A sum of squares for spinless fermions on a graph of five sites and five bonds

The c are fermion operators, and n = c†c. There are N particles. Enclose the lowest eigenvalue E₀ of
  (a) H = 2n₁n₂ + 2n₁n₃ + 2n₂n₄ + 2n₃n₄ − n₄n₅ − (c†₁c₂ + c†₁c₃ + 3c†₂c₄ + 3c†₃c₄ + c†₄c₅ + h.c.); N = 3
  (b) H = −2n₁n₂ − 2n₁n₃ + 3n₂n₄ + 3n₃n₄ + 3n₄n₅ − (c†₁c₂ + c†₁c₃ + 2c†₂c₄ + 2c†₃c₄ + 2c†₄c₅ + h.c.); N = 2

Bounds are rounded outwards (lower ones down, upper ones up). Unless stated otherwise, percentages come from the rounded numbers as printed.

(a) The aim is to write the energy as a constant plus squares A†A, whose means cannot be negative. H is unchanged by complex conjugation and the site permutation (2 3). Average the ground state over the group that these generate, and write ≃ between operators that then have equal means. Then H ≃ −4c†₁c₂ − 12c†₂c₄ − 2c†₄c₅ + 4n₁n₂ + 4n₂n₄ − n₄n₅. Take
  A₁ = 4c₁ − 8c₂ − 7c₃ + 7c₄ − n₂c₁ + 4n₃c₄
    A₁†A₁ = 16n₁ + 64n₂ + 49n₃ + 49n₄ − 7n₁n₂ + 72n₃n₄ − (32c†₁c₂ + 28c†₁c₃ − 28c†₁c₄ − 56c†₂c₃ + 56c†₂c₄ + 49c†₃c₄ − 7n₂c†₁c₃ + 7n₂c†₁c₄ − 16n₃c†₁c₄ + 32n₃c†₂c₄ + 4n₂n₃c†₁c₄ + h.c.) ≃ 16n₁ + 113n₂ + 49n₄ − 120c†₁c₂ + 56c†₁c₄ + 112c†₂c₃ − 210c†₂c₄ − 7n₁n₂ + 72n₂n₄ + 14n₂c†₁c₃ + 18n₂c†₁c₄ − 64n₂c†₃c₄ − 8n₂n₃c†₁c₄
  A₂ = 7c†₅ + n₄c†₅ + 3n₅c†₄
    A₂†A₂ = 49 + 15n₄ − 40n₅ − 24n₄n₅ − (24c†₄c₅ + h.c.) ≃ 49 + 15n₄ − 40n₅ − 48c†₄c₅ − 24n₄n₅
  A₃ = 2c†₁ + 7c†₂ + 8c†₃ + 14c†₄ − 4n₂c†₄ + n₃c†₁
    A₃†A₃ = 313 − 4n₁ − 145n₂ − 59n₃ − 196n₄ − 5n₁n₃ + 96n₂n₄ − (14c†₁c₂ + 24c†₁c₃ + 28c†₁c₄ + 56c†₂c₃ + 70c†₂c₄ + 112c†₃c₄ − 8n₂c†₁c₄ − 32n₂c†₃c₄ + 7n₃c†₁c₂ + 14n₃c†₁c₄ − 4n₂n₃c†₁c₄ + h.c.) ≃ 313 − 4n₁ − 204n₂ − 196n₄ − 76c†₁c₂ − 56c†₁c₄ − 112c†₂c₃ − 364c†₂c₄ − 5n₁n₂ + 96n₂n₄ − 14n₂c†₁c₃ − 12n₂c†₁c₄ + 64n₂c†₃c₄ + 8n₂n₃c†₁c₄
  A₄ = 5 − 4n₁ − 5n₃ (a G condition, as squares of one-body operators are called)
    A₄² = 25 − 24n₁ − 25n₃ + 40n₁n₃ ≃ 25 − 24n₁ − 25n₂ + 40n₁n₂
  (Σn − 3) ≃ −3 + n₁ + 2n₂ + n₄ + n₅, whose mean is 0
Let W = A₁†A₁ + 2A₂†A₂ + A₃†A₃ + 5A₄² + 108(Σn − 3), and compare it with the energy term by term:
operator | coefficient in W | in 48H
c†₁c₂ | −120 − 76 = −196 | −192
c†₂c₄ | −210 − 364 = −574 | −576
c†₄c₅ | 2·(−48) = −96 | −96
n₁n₂ | −7 − 5 + 5·40 = 188 | 192
n₂n₄ | 72 + 96 = 168 | 192
n₄n₅ | 2·(−24) = −48 | −48
n₁ | 16 − 4 + 5·(−24) + 108 = 0 | 0
c†₁c₄ | 56 − 56 = 0 | 0
n₂c†₁c₄ | 18 − 12 = 6 | 0
n₂ | 113 − 204 + 5·(−25) + 108·2 = 0 | 0
c†₂c₃ | 112 − 112 = 0 | 0
n₂c†₃c₄ | −64 + 64 = 0 | 0
n₂c†₁c₃ | 14 − 14 = 0 | 0
n₄ | 49 + 2·15 − 196 + 108 = −9 | 0
n₂n₃c†₁c₄ | −8 + 8 = 0 | 0
n₅ | 2·(−40) + 108 = 28 | 0
1 | 2·49 + 313 + 5·25 + 108·(−3) = 212 | 0
So 48H ≃ W − 212 + 9n₄ − 28n₅ + 4c†₁c₂ − 2c†₂c₄ + 4n₁n₂ + 24n₂n₄ − 6n₂c†₁c₄. As ⟨W⟩ ≥ 0 and products of n's have means in [0, 1] and the other terms in [−½, ½], E₀ ≥ (−212 − 28 − 2 − 1 − 3)/48 = −41/8 = −5.125.

For an upper bound, take the state (unnormalized; a ket lists its sites' occupations, and its own creation operators stand in the order of those sites):
  3|11001⟩ + 3|10101⟩ + 6|10011⟩ + |01011⟩ + |00111⟩ on sites 1, 2, 3, 4 and 5, with ⟨c†₁c₂⟩ = ⟨c†₁c₃⟩ = 3/28, ⟨c†₂c₄⟩ = ⟨c†₃c₄⟩ = 9/28, ⟨c†₄c₅⟩ = 0, ⟨n₁n₂⟩ = ⟨n₁n₃⟩ = 9/56, ⟨n₂n₄⟩ = ⟨n₃n₄⟩ = 1/56, ⟨n₄n₅⟩ = 19/28
This gives −4·(3/28) − 12·(9/28) = −30/7 from the hopping and 4·(9/56) + 4·(1/56) − 19/28 = 1/28 from the interaction. So ⟨H⟩ = −17/4 = −4.25.

Hence −5.125 ≤ E₀ ≤ −4.25, a gap of 20% of the energy that the trial state gains by hopping (4.286). Numerically (uncertified) E₀ ≈ −4.2937, so the lower bound has 95% of the slack. Of the unrounded lower bound's slack in the ground state, in shares rounded to add up, the squares in turn hold 5%, 6%, 6%, 48%, and the leftover terms 35%.

(b) Average as before. Then H ≃ −4c†₁c₂ − 8c†₂c₄ − 4c†₄c₅ − 4n₁n₂ + 6n₂n₄ + 3n₄n₅. Take
  A₁ = 5c₂ + 6c₃ − 11c₄ + 5c₅ − 4n₂c₄
    A₁†A₁ = 25n₂ + 36n₃ + 121n₄ + 25n₅ + 104n₂n₄ + (30c†₂c₃ − 55c†₂c₄ + 25c†₂c₅ − 66c†₃c₄ + 30c†₃c₅ − 55c†₄c₅ − 24n₂c†₃c₄ − 20n₂c†₄c₅ + h.c.) ≃ 61n₂ + 121n₄ + 25n₅ + 60c†₂c₃ − 242c†₂c₄ + 110c†₂c₅ − 110c†₄c₅ + 104n₂n₄ − 48n₂c†₃c₄ − 40n₂c†₄c₅
  A₂ = 6c†₂ + 5c†₃ + 8c†₄ + 5c†₅ − 4n₃c†₄
    A₂†A₂ = 150 − 36n₂ − 73n₃ − 64n₄ − 25n₅ + 48n₃n₄ − (30c†₂c₃ + 48c†₂c₄ + 30c†₂c₅ + 20c†₃c₄ + 25c†₃c₅ + 40c†₄c₅ − 24n₃c†₂c₄ − 20n₃c†₄c₅ + h.c.) ≃ 150 − 109n₂ − 64n₄ − 25n₅ − 60c†₂c₃ − 136c†₂c₄ − 110c†₂c₅ − 80c†₄c₅ + 48n₂n₄ + 48n₂c†₃c₄ + 40n₂c†₄c₅
  A₃ = 6 − 5n₃ − 4n₄ − 10c†₁c₃ − 4c†₂c₄ (a G condition)
    A₃†A₃ = 36 + 65n₃ − 16n₄ − 100n₁n₃ − 16n₂n₄ + 40n₃n₄ − (60c†₁c₃ + 24c†₂c₄ − 20n₃c†₂c₄ − 40n₄c†₁c₃ + 40c†₁c†₄c₃c₂ + h.c.) ≃ 36 + 65n₂ − 16n₄ − 120c†₁c₂ − 48c†₂c₄ − 100n₁n₂ + 24n₂n₄ + 40n₂c†₃c₄ + 80n₄c†₁c₂
  A₄ = 3n₅ − 2c†₅c₄ (a G condition)
    A₄†A₄ = 4n₄ + 9n₅ − 4n₄n₅ − (6c†₄c₅ + h.c.) ≃ 4n₄ + 9n₅ − 12c†₄c₅ − 4n₄n₅
  A₅ = 2c†₂c₁ + c†₄c₃ − 4n₂n₄
    A₅†A₅ = 4n₁ + n₃ − 4n₁n₂ + 16n₂n₄ − n₃n₄ − (4n₂c†₃c₄ + 8n₄c†₁c₂ − 2c†₁c†₄c₃c₂ + h.c.) ≃ 4n₁ + n₂ − 4n₁n₂ + 15n₂n₄ − 8n₂c†₃c₄ − 16n₄c†₁c₂
  (Σn − 2) ≃ −2 + n₁ + 2n₂ + n₄ + n₅, whose mean is 0
Let W = A₁†A₁ + A₂†A₂ + 2A₃†A₃ + 4A₄†A₄ + 10A₅†A₅ − 46(Σn − 2):
operator | in W | in 60H
c†₁c₂ | 2·(−120) = −240 | −240
c†₂c₄ | −242 − 136 + 2·(−48) = −474 | −480
c†₄c₅ | −110 − 80 + 4·(−12) = −238 | −240
n₁n₂ | 2·(−100) + 10·(−4) = −240 | −240
n₂n₄ | 104 + 48 + 2·24 + 10·15 = 350 | 360
n₄n₅ | 4·(−4) = −16 | 180
n₂ | 61 − 109 + 2·65 + 10 − 46·2 = 0 | 0
c†₂c₃ | 60 − 60 = 0 | 0
c†₂c₅ | 110 − 110 = 0 | 0
n₂c†₃c₄ | −48 + 48 + 2·40 + 10·(−8) = 0 | 0
n₄ | 121 − 64 + 2·(−16) + 4·4 − 46 = −5 | 0
n₅ | 25 − 25 + 4·9 − 46 = −10 | 0
n₂c†₄c₅ | −40 + 40 = 0 | 0
n₄c†₁c₂ | 2·80 + 10·(−16) = 0 | 0
n₁ | 10·4 − 46 = −6 | 0
1 | 150 + 2·36 − 46·(−2) = 314 | 0
So 60H ≃ W − 314 + 6n₁ + 5n₄ + 10n₅ − 6c†₂c₄ − 2c†₄c₅ + 10n₂n₄ + 196n₄n₅. Thus E₀ ≥ (−314 − 3 − 1)/60 = −53/10 = −5.3.

For an upper bound, take the state:
  5|11000⟩ + 5|10100⟩ + 7|10010⟩ + 4|10001⟩ + |01010⟩ + 2|01001⟩ + |00110⟩ + 2|00101⟩ + |00011⟩ on sites 1, 2, 3, 4 and 5, with ⟨c†₁c₂⟩ = ⟨c†₁c₃⟩ = 5/42, ⟨c†₂c₄⟩ = ⟨c†₃c₄⟩ = 37/126, ⟨c†₄c₅⟩ = 16/63, ⟨n₁n₂⟩ = ⟨n₁n₃⟩ = 25/126, ⟨n₂n₄⟩ = ⟨n₃n₄⟩ = ⟨n₄n₅⟩ = 1/126
This gives −4·(5/42) − 8·(37/126) − 4·(16/63) = −242/63 from the hopping and −4·(25/126) + 9·(1/126) = −13/18 from the interaction. So ⟨H⟩ = −575/126 ≤ −4.5634.

Hence −5.3 ≤ E₀ ≤ −4.5634, a gap of 19% of the energy that the trial state gains by hopping (3.841). Numerically E₀ ≈ −4.5950, so the lower bound has 96% of the slack. The squares hold 7%, 6%, 6%, 2%, 49%, and the leftover terms 30%.